A pentagon in the magnetic field B = 4

The vertices are (0, 0), (4, 0), (5, 1), (1, 2) and (0, 1). Bound the lowest eigenvalue λ₁ of the continuum (−i∇ − A)², with curl A = B and hard walls.

Bounds, including that on |A|, are rounded outwards (lower ones down, upper ones up). Percentages come from the printed bounds.

The flux is 4×7/2π = 4.46 quanta. Take A = B(−0.8y + 0.8, 0.2x − 0.4).

corner | A/B | squared
(0, 0) | (0.8, −0.4) | 0.8
(4, 0) | (0.8, 0.4) | 0.8
(5, 1) | (0, 0.6) | 0.36
(1, 2) | (−0.8, −0.2) | 0.68
(0, 1) | (0, −0.4) | 0.16

So |A| ≤ 0.895B, and by the triangle inequality no √λₙ moves faster than 0.895 per unit of B. If the bound so carried for level n exceeds Ritz value n − 1, Lehmann–Goerisch restores tight lower bounds below n. Each step thus spends at least one level. At B = 0, where Lehmann–Goerisch starts the chain from Liu's bound on a higher level, 4.0237 ≤ λ₁ ≤ 4.0238. Each row carries one bound to the next field, checks it against the Ritz value below it, and encloses λ₁ there.

at the old B | new B | carried bound | Ritz | λ₁
λ₂₇ ≥ 60.58 | 0.02 | (√60.58 − 0.0179)² ≥ 60.30 | λ₂₆ ≤ 58.88 | 4.023 to 4.024
λ₂₆ ≥ 58.16 | 0.06 | (√58.16 − 0.0358)² ≥ 57.61 | λ₂₅ ≤ 56.22 | 4.023 to 4.025
λ₂₅ ≥ 55.71 | 0.08 | (√55.71 − 0.0179)² ≥ 55.44 | λ₂₄ ≤ 53.96 | 4.024 to 4.025
λ₂₄ ≥ 53.39 | 0.12 | (√53.39 − 0.0358)² ≥ 52.86 | λ₂₃ ≤ 52.00 | 4.024 to 4.025
λ₂₃ ≥ 51.58 | 0.16 | (√51.58 − 0.0358)² ≥ 51.06 | λ₂₂ ≤ 49.76 | 4.025 to 4.026
λ₂₁ ≥ 49.09 | 0.4 | (√49.09 − 0.2148)² ≥ 46.12 | λ₂₀ ≤ 45.52 | 4.036 to 4.037
λ₂₀ ≥ 45.19 | 0.46 | (√45.19 − 0.0537)² ≥ 44.47 | λ₁₉ ≤ 43.86 | 4.040 to 4.041
λ₁₈ ≥ 43.00 | 0.66 | (√43.00 − 0.179)² ≥ 40.68 | λ₁₇ ≤ 40.17 | 4.057 to 4.058
λ₁₇ ≥ 39.85 | 0.84 | (√39.85 − 0.1611)² ≥ 37.84 | λ₁₆ ≤ 37.43 | 4.079 to 4.080
λ₁₆ ≥ 37.12 | 0.94 | (√37.12 − 0.0895)² ≥ 36.03 | λ₁₅ ≤ 35.70 | 4.092 to 4.093
λ₁₅ ≥ 35.46 | 1.06 | (√35.46 − 0.1074)² ≥ 34.19 | λ₁₄ ≤ 33.92 | 4.111 to 4.112
λ₁₄ ≥ 33.67 | 1.3 | (√33.67 − 0.2148)² ≥ 31.22 | λ₁₃ ≤ 31.05 | 4.155 to 4.156
λ₁₃ ≥ 30.83 | 1.46 | (√30.83 − 0.1432)² ≥ 29.26 | λ₁₂ ≤ 29.06 | 4.190 to 4.191
λ₁₂ ≥ 28.91 | 1.56 | (√28.91 − 0.0895)² ≥ 27.95 | λ₁₁ ≤ 27.78 | 4.213 to 4.214
λ₁₁ ≥ 27.62 | 1.82 | (√27.62 − 0.2327)² ≥ 25.22 | λ₁₀ ≤ 25.10 | 4.281 to 4.282
λ₁₀ ≥ 25.00 | 1.98 | (√25.00 − 0.1432)² ≥ 23.58 | λ₉ ≤ 23.34 | 4.328 to 4.329
λ₉ ≥ 23.29 | 2.32 | (√23.29 − 0.3043)² ≥ 20.44 | λ₈ ≤ 20.33 | 4.439 to 4.440
λ₈ ≥ 20.27 | 2.46 | (√20.27 − 0.1253)² ≥ 19.15 | λ₇ ≤ 18.94 | 4.490 to 4.491
λ₇ ≥ 18.90 | 2.84 | (√18.90 − 0.3401)² ≥ 16.05 | λ₆ ≤ 15.96 | 4.642 to 4.643
λ₆ ≥ 15.92 | 3 | (√15.92 − 0.1432)² ≥ 14.79 | λ₅ ≤ 14.73 | 4.712 to 4.713
λ₅ ≥ 14.65 | 3.5 | (√14.65 − 0.4475)² ≥ 11.42 | λ₄ ≤ 11.33 | 4.951 to 4.953
λ₄ ≥ 11.30 | 3.96 | (√11.30 − 0.4117)² ≥ 8.701 | λ₃ ≤ 8.642 | 5.200 to 5.201
λ₃ ≥ 8.624 | 4 | (√8.624 − 0.0358)² ≥ 8.415 | λ₂ ≤ 6.704 | 5.22300 to 5.22306

After 23 steps with 721 quintic functions (8.3 s), 5.22300 ≤ λ₁ ≤ 5.22306, a width of 0.0050% of the magnetic shift, which is about 5.22306 − 4.0237 = 1.19936. Also 6.703 ≤ λ₂ ≤ 6.704. The Landau bound λ₁ ≥ B reaches 77% of λ₁, and the diamagnetic bound, which is the field-free 4.0237, reaches 77%. Uncertified, the field-free state has the position covariance C ≈ [0.424, −0.023; −0.023, 0.103], so its shift B² det C/tr C ≈ 1.31 in the best linear gauge is 1.09 times the true one.